Free energy of the Potts lattice gas on the square–octagon lattice

The infinite square–octagon lattice has sites A, B, C and D in each cell (x,y). The bonds are A–B, A–C, A–D(0,−1), B–C(−1,0), B–D, C–D and their translates, where a bare letter means cell 0. Each site is empty (0, with n = 0) or holds a particle a, b or c (n = 1). sᵢⱼ is 1 for two particles of the same species and otherwise 0. The Boltzmann weight has a factor (5/2)^sᵢⱼ for each bond and 4^nᵢ for each site. Z sums these weights on a box of N sites with free boundaries. Bound p = lim (ln Z)/N, which is −βf per site.

Bounds are rounded outwards (lower ones down, upper ones up). Gaps and percentages come from the printed numbers.

Give the states 0, a, b, c independent probabilities (1/28, 9/28, 9/28, 9/28) on every site. By Gibbs–Bogoliubov, p is at least any state's entropy plus its mean log weight, here 1.2135 + 0.4649 ln(5/2) + (27/28) ln 4, so p ≥ 2.9762.

Order the sites by y, then x, then letter, and write the weight as a product of one factor W per site, which depends on that site and on a few earlier ones, its shield. Summing over the last site turns its W into a number R(shield), and so on backwards, so each site multiplies Z by between min R and max R. Moving a positive factor from some sites in one W to their translates in another leaves p unchanged, and can make R more even. Each site is numbered 0, and its shield 1, 2, … is the first k of its list, but always includes those before the semicolon, with which it interacts.
A: D(0,−1); C(−1,0), D(1,−1), D(−1,0), D(2,−1), D(3,−1)
B: A, C(−1,0); D(1,−1), D(−1,0), D(2,−1), D(−2,0)
C: A; B, D(1,−1), D(2,−1), D(−1,0), D(3,−1)
D: C, B; D(−1,0), D(−2,0), D(1,−1), D(2,−1)
Shield states are listed up to permuting the species.

With nothing moved, only the sites that interact with site 0 matter.
A: W = (5/2)^s₀₁ · 4^n₀, so R(0) = 1 + 3×4 = 13, R(a) = 1 + 10 + 2×4 = 19.
B: W = (5/2)^(s₀₁ + s₀₂) · 4^n₀, so R(00) = 1 + 3×4 = 13, R(0a) = R(a0) = 1 + 10 + 2×4 = 19, R(aa) = 1 + 25 + 2×4 = 34, R(ab) = 1 + 2×10 + 4 = 25.
C: W = (5/2)^s₀₁ · 4^n₀, so R(0) = 1 + 3×4 = 13, R(a) = 1 + 10 + 2×4 = 19.
D: W = (5/2)^(s₀₁ + s₀₂) · 4^n₀, so R(00) = 1 + 3×4 = 13, R(0a) = R(a0) = 1 + 10 + 2×4 = 19, R(aa) = 1 + 25 + 2×4 = 34, R(ab) = 1 + 2×10 + 4 = 25.
Hence 13 × 13 × 13 × 13 ≤ e^(4p) ≤ 19 × 34 × 19 × 34, and 2.564 ≤ p ≤ 3.236.

At k = 1, move factors from 1 of A to 0 of D; 1 of B to 0 of A; 2 of B to 0 of C; 1 of C to 0 of A; 2 of D to 0 of B and 1 of D to 0 of C.
A: W = (5/2)^s₀₁ · 4^n₀ · (2/3)^(−2n₀ + n₁), so R(0) = 1 + 3×9 = 28, R(a) = 2/3 + 15 + 2×6 = 83/3.
B: W = (5/2)^(s₀₁ + s₀₂) · 4^n₀ · (2/3)^(n₁ + n₂) · (4/3)^n₀, so R(00) = 1 + 3×16/3 = 17, R(0a) = R(a0) = 2/3 + 80/9 + 2×32/9 = 50/3, R(aa) = 4/9 + 400/27 + 2×64/27 = 20, R(ab) = 4/9 + 2×160/27 + 64/27 = 44/3.
C: W = (5/2)^s₀₁ · 4^n₀ · (3/2)^(2n₀ − n₁), so R(0) = 1 + 3×9 = 28, R(a) = 2/3 + 15 + 2×6 = 83/3.
D: W = (5/2)^(s₀₁ + s₀₂) · 4^n₀ · (3/2)^(n₀ − n₁) · (3/4)^n₂, so R(00) = 1 + 3×6 = 19, R(0a) = 3/4 + 45/4 + 2×9/2 = 21, R(a0) = 2/3 + 10 + 2×4 = 56/3, R(aa) = 1/2 + 75/4 + 2×3 = 101/4, R(ab) = 1/2 + 2×15/2 + 3 = 37/2.
Hence 83/3 × 44/3 × 83/3 × 37/2 ≤ e^(4p) ≤ 28 × 20 × 28 × 101/4, and 3.060 ≤ p ≤ 3.223.

At k = 2, move factors from 1 of A to 0 of D; 1 of B to 0 of A; 2 of B to 0 of C; 1 of C to 0 of A; 2 of D to 0 of B; 1 of D to 0 of C; 1,2 of B to 0,2 of A and 1,2 of D to 0,2 of C.
A: W = (5/2)^s₀₁ · 4^n₀ · (2/3)^(−n₀ + n₁) · (7/5)^n₀ · (9/7)^s₀₂, so R(00) = 1 + 3×42/5 = 131/5, R(0a) = 1 + 54/5 + 2×42/5 = 143/5, R(a0) = 2/3 + 14 + 2×28/5 = 388/15, R(aa) = 2/3 + 18 + 2×28/5 = 448/15, R(ab) = 2/3 + 14 + 36/5 + 28/5 = 412/15.
B: W = (5/2)^(s₀₁ + s₀₂) · 4^n₀ · (5/7)^(−n₀ + n₁ + n₂) · (7/9)^s₁₂, so R(00) = 1 + 3×28/5 = 89/5, R(0a) = R(a0) = 5/7 + 10 + 2×4 = 131/7, R(aa) = 25/63 + 125/9 + 2×20/9 = 1180/63, R(ab) = 25/49 + 2×50/7 + 20/7 = 865/49.
C: W = (5/2)^s₀₁ · 4^n₀ · (7/5)^(2n₀) · (2/3)^n₁ · (9/7)^s₀₂, so R(00) = 1 + 3×196/25 = 613/25, R(0a) = 1 + 252/25 + 2×196/25 = 669/25, R(a0) = 2/3 + 196/15 + 2×392/75 = 1814/75, R(aa) = 2/3 + 84/5 + 2×392/75 = 698/25, R(ab) = 2/3 + 196/15 + 168/25 + 392/75 = 642/25.
D: W = (5/2)^(s₀₁ + s₀₂) · 4^n₀ · (3/2)^n₀ · (5/7)^(n₁ + n₂) · (7/9)^s₁₂, so R(00) = 1 + 3×6 = 19, R(0a) = R(a0) = 5/7 + 75/7 + 2×30/7 = 20, R(aa) = 25/63 + 625/42 + 2×50/21 = 2525/126, R(ab) = 25/49 + 2×375/49 + 150/49 = 925/49.
Hence 388/15 × 865/49 × 1814/75 × 925/49 ≤ e^(4p) ≤ 448/15 × 1180/63 × 698/25 × 2525/126, and 3.061 ≤ p ≤ 3.164.

Next, arbitrary moved factors are optimized for each side separately, the lower one by a local search. The upper bound is then the Markov entropy decomposition, which replaces the entropy per site by that of a site given its shield. Gaps are relative to Δ = p − 2.6837, the gain over uniformly random states, which is 0.440 at the midpoint of the best bounds.
k | shield states | p ≥ | p ≤ | gap/Δ | time
1 | 14 | 3.062 | 3.214 | 35% | 0.2 s
2 | 20 | 3.113 | 3.142 | 6.6% | 0.2 s
3 | 60 | 3.1222 | 3.1253 | 0.70% | 0.2 s
4 | 204 | 3.1229 | 3.1247 | 0.41% | 0.5 s
5 | 748 | 3.12346 | 3.12371 | 0.057% | 2 s
6 | 2,860 | 3.12352 | 3.12364 | 0.027% | 15 s

The Bethe approximation, 3.1179, lies 1.3% of Δ below the best lower bound. At k = 4, the upper bound is 3.236 with nothing moved, 3.2139 with one-site factors, 3.1252 with pairs and 3.1247 with triples, as with all factors.

The local distribution that attains the k = 6 upper bound has, uncertified, ⟨sᵢⱼ⟩ = 0.546 and ⟨nᵢ⟩ = 0.976, against 0.310 and 0.964 in the product state. With the weight 4^(nᵢ) changed to w^(nᵢ), w = 80/21 gives p ≤ 3.07607 and w = 21/5 gives p ≤ 3.17127. As p is convex in ln w, with slope ⟨nᵢ⟩, chords to p ≥ 3.12352 prove 0.9725 ≤ ⟨nᵢ⟩ ≤ 0.9787, averaged over sites.